Order of two Bloch levels at Γ in a hexagonal lattice with space group P6₃/mmc

A particle in the infinite continuum has H = −∇² + V, with

V = 0.1 C₁ − 0.2 C₂
C₁ = cos x + cos y + cos(x − y)
C₂ = [sin x − sin y − sin(x − y)] sin z

The coordinates are the phases bᵢ·r of the cell's reciprocal basis, so ∇² = ∂x² + ∂x∂y + ∂y² + 1.5∂z², with energies in units of ħ²b₁²/2m. Reciprocal vectors G = (h, j, l) have integer entries, and |G|² = h² + hj + j² + 1.5l².

At Bloch vector k = (0, 0, 0), sector A is even under (x, y, z) → (x − y, −y, z + π) and (x, y, −z + π), and odd under (−x + y, y, z). Sector B is even under (−x + y, y, z), and odd under (−x, −x + y, z + π) and (x − y, x, −z). Bound their lowest levels, E_A and E_B, and Δ = E_B − E_A.

Bounds are rounded outwards (lower ones down, upper ones up). Percentages and bounds on Δ come from the printed numbers.

Term by term V ≥ −(0.1×3 + 0.2×3) = −0.9, and subdividing the cell proves V ≥ v = −0.67.

Sector A has symmetrized waves of kinetic energy 1, 2.5, 3, …, of which eleven are needed.

function | kinetic energy t | mean square
f₁ = sin x + sin(x − y) | 1 | 1
f₂ = cos x sin z − cos(x − y) sin z | 2.5 | 1/2
f₃ = sin(2x − y) | 3 | 1/2
f₄ = sin(x − 2y) + sin(x + y) | 3 | 1
f₅ = sin 2x + sin(2x − 2y) | 4 | 1
f₆ = cos(x − 2y) sin z − cos(x + y) sin z | 4.5 | 1/2
f₇ = cos 2x sin z − cos(2x − 2y) sin z | 5.5 | 1/2
f₈ = sin x cos 2z + sin(x − y) cos 2z | 7 | 1/2
f₉ = sin(2x − y) cos 2z | 9 | 1/4
f₁₀ = sin(x − 2y) cos 2z + sin(x + y) cos 2z | 9 | 1/2
f₁₁ = sin 2x cos 2z + sin(2x − 2y) cos 2z | 10 | 1/2

C₁f₁ = (1/2) f₁ + f₃ + (1/2) f₄ + (1/2) f₅
C₂f₁ = (1/2) f₂ − (1/2) f₆ − (1/2) f₇
Vf₁ = 0.05 f₁ − 0.1 f₂ + 0.1 f₃ + 0.05 f₄ + 0.05 f₅ + 0.1 f₆ + 0.1 f₇
C₁f₂ = −(1/2) f₂ − (1/2) f₆ + (1/2) f₇
C₂f₂ = (1/4) f₁ − (1/2) f₃ − (1/4) f₄ + (1/4) f₅ − (1/4) f₈ + (1/2) f₉ + (1/4) f₁₀ − (1/4) f₁₁
Vf₂ = −0.05 f₁ − 0.05 f₂ + 0.1 f₃ + 0.05 f₄ − 0.05 f₅ − 0.05 f₆ + 0.05 f₇ + 0.05 f₈ − 0.1 f₉ − 0.05 f₁₀ + 0.05 f₁₁

So f₁ has energy θ = 1 + 0.05 = 1.05, and squared couplings (after normalization) w₂ = 0.1²/2 = 0.005, w₃ = 0.1²/2 = 0.005, w₄ = 0.05² = 0.0025, w₅ = 0.05² = 0.0025, w₆ = 0.1²/2 = 0.005 and w₇ = 0.1²/2 = 0.005. Orthogonal to f₁ and f₂, H ≥ t + v ≥ 3 − 0.67 = 2.33. So E = 1.0357 is a lower bound if the Schur complement of H − E on f₁ and f₂ is nonnegative. Each other function lowers that by at most the product of its couplings over t + v − E, which leaves [[a, b], [b, c]], with
a = 0.0143 − 0.0075/1.2943 − 0.0025/2.2943 − 0.005/2.7943 − 0.005/3.7943 ≥ 0.0043
c = 0.70715 − 0.0075/1.2943 − 0.0025/2.2943 − 0.00125/2.7943 − 0.00125/3.7943 − 0.00125/5.2943 − 0.00375/7.2943 − 0.00125/8.2943 ≥ 0.69858
|b| = |−0.05 − 0.0075/1.2943 + 0.0025/2.2943 + 0.0025/2.7943 − 0.0025/3.7943| ≤ 0.05447
As a > 0 and ac ≥ b², E_A ≥ 1.0357. From above, f₁ + u f₂ has energy (1.05 − 0.1 u + 1.225 u²)/(1 + 0.5 u²), and u = 0.071 gives E_A ≤ 1.0465.

Sector B starts at t = 1, 1.5, 2.5, …, of which seven are needed.

function | t | mean square
g₁ = sin x − sin y − sin(x − y) | 1 | 3/2
g₂ = sin z | 1.5 | 1/2
g₃ = [cos x + cos y + cos(x − y)] sin z | 2.5 | 3/4
g₄ = sin 2x − sin 2y − sin(2x − 2y) | 4 | 3/2
g₅ = [cos(2x − y) + cos(x − 2y) + cos(x + y)] sin z | 4.5 | 3/4
g₆ = [cos 2x + cos 2y + cos(2x − 2y)] sin z | 5.5 | 3/4
g₇ = [sin x − sin y − sin(x − y)] cos 2z | 7 | 3/4

C₁g₁ = −g₁ + (1/2) g₄
C₂g₁ = (3/2) g₂ − g₃ + g₅ − (1/2) g₆
Vg₁ = −0.1 g₁ − 0.3 g₂ + 0.2 g₃ + 0.05 g₄ − 0.2 g₅ + 0.1 g₆
C₁g₂ = g₃
C₂g₂ = (1/2) g₁ − (1/2) g₇
Vg₂ = −0.1 g₁ + 0.1 g₃ + 0.1 g₇

Here θ = 1 − 0.1 = 0.9, and w₂ = 0.3²/3 = 0.03, w₃ = 0.2²/2 = 0.02, w₄ = 0.05² = 0.0025, w₅ = 0.2²/2 = 0.02 and w₆ = 0.1²/2 = 0.005. Keeping g₁ and g₂, with E = 0.816 below 2.5 − 0.67:
a = 0.084 − 0.02/1.014 − 0.0025/2.514 − 0.02/3.014 − 0.005/4.014 ≥ 0.0554
c = 0.228 − 0.005/1.014 − 0.005/5.514 ≥ 0.2221
|b| = |−0.1 − 0.01/1.014| ≤ 0.1099
As a > 0 and ac ≥ b², E_B ≥ 0.816. From above, g₁ + u g₂ has energy (0.9 − 0.2 u + 0.5 u²)/(1 + (1/3) u²), and u = 0.46 gives E_B ≤ 0.854.

So far −0.2305 ≤ Δ ≤ −0.1817, which already puts B lower. Now let P project on a sector's n functions of least kinetic energy, listed above or not. Ritz's upper bound ignores the rest. Schur's lower bound keeps the couplings to them, but lowers V to −0.67 among them. Aronszajn's lowers W = V + 0.67 ≥ 0 to WP(PWP)⁻¹PW, and also bounds the second level, which Temple's inequality needs.

sector | n | Ritz (upper) | Schur | Aronszajn | Temple | (upper − best lower)/splitting | time
A | 1 | 1.050 | 1.033 | 1.034 | 1.018 | 7.6% | 4 ms
A | 4 | 1.0421 | 1.0379 | 1.0379 | 1.0327 | 2.0% | 5 ms
A | 11 | 1.038620 | 1.038608 | 1.038609 | 1.038563 | 0.0053% | 5 ms
A | 27 | 1.03860979 | 1.03860970 | 1.03860970 | 1.03860907 | 4.3×10⁻⁵% | 6 ms
B | 1 | 0.90 | 0.67 | 0.71 | 0.33 | 91% | 4 ms
B | 3 | 0.8375 | 0.8278 | 0.8281 | 0.7947 | 4.5% | 4 ms
B | 8 | 0.829197 | 0.829182 | 0.829182 | 0.829018 | 0.0072% | 4 ms
B | 18 | 0.82918309 | 0.82918298 | 0.82918298 | 0.82918102 | 5.3×10⁻⁵% | 4 ms

Hence −0.20942681 ≤ Δ ≤ −0.20942661, and B is lower. Among all the levels at this k (uncertified), E_A is shared by bands 5 and 6 and E_B is band 2.

First-order perturbation theory gives Δ = −0.15. Second order gives 1.05 − 0.005/1.5 − 0.0075/2 − 0.0025/3 − 0.005/3.5 − 0.005/4.5 ≈ 1.039544 for A, which is provably too high, by about 0.45% of |Δ|. For B it gives 0.9 − 0.03/0.5 − 0.02/1.5 − 0.0025/3 − 0.02/3.5 − 0.005/4.5 ≈ 0.819008, which is provably too low, by about 4.9% of |Δ|.

Against E_A ≈ 1.038609710 (from a more precise calculation), at n = 11 the Ritz value, 1.038619334, is 0.000009624 too high and the Schur bound, 1.038608993, is 0.000000717 too low. The omitted part of the state has mean kinetic energy 9.1 and mean potential −0.13 (uncertified), where the bound assumes −0.67. Giving every omitted function the least of their kinetic energies, 8.5, makes the Schur bound 1.038608002, which multiplies its error by 2.4. Using the floor −0.9 instead makes the Schur bound 1.038608657, which multiplies its error by 1.5.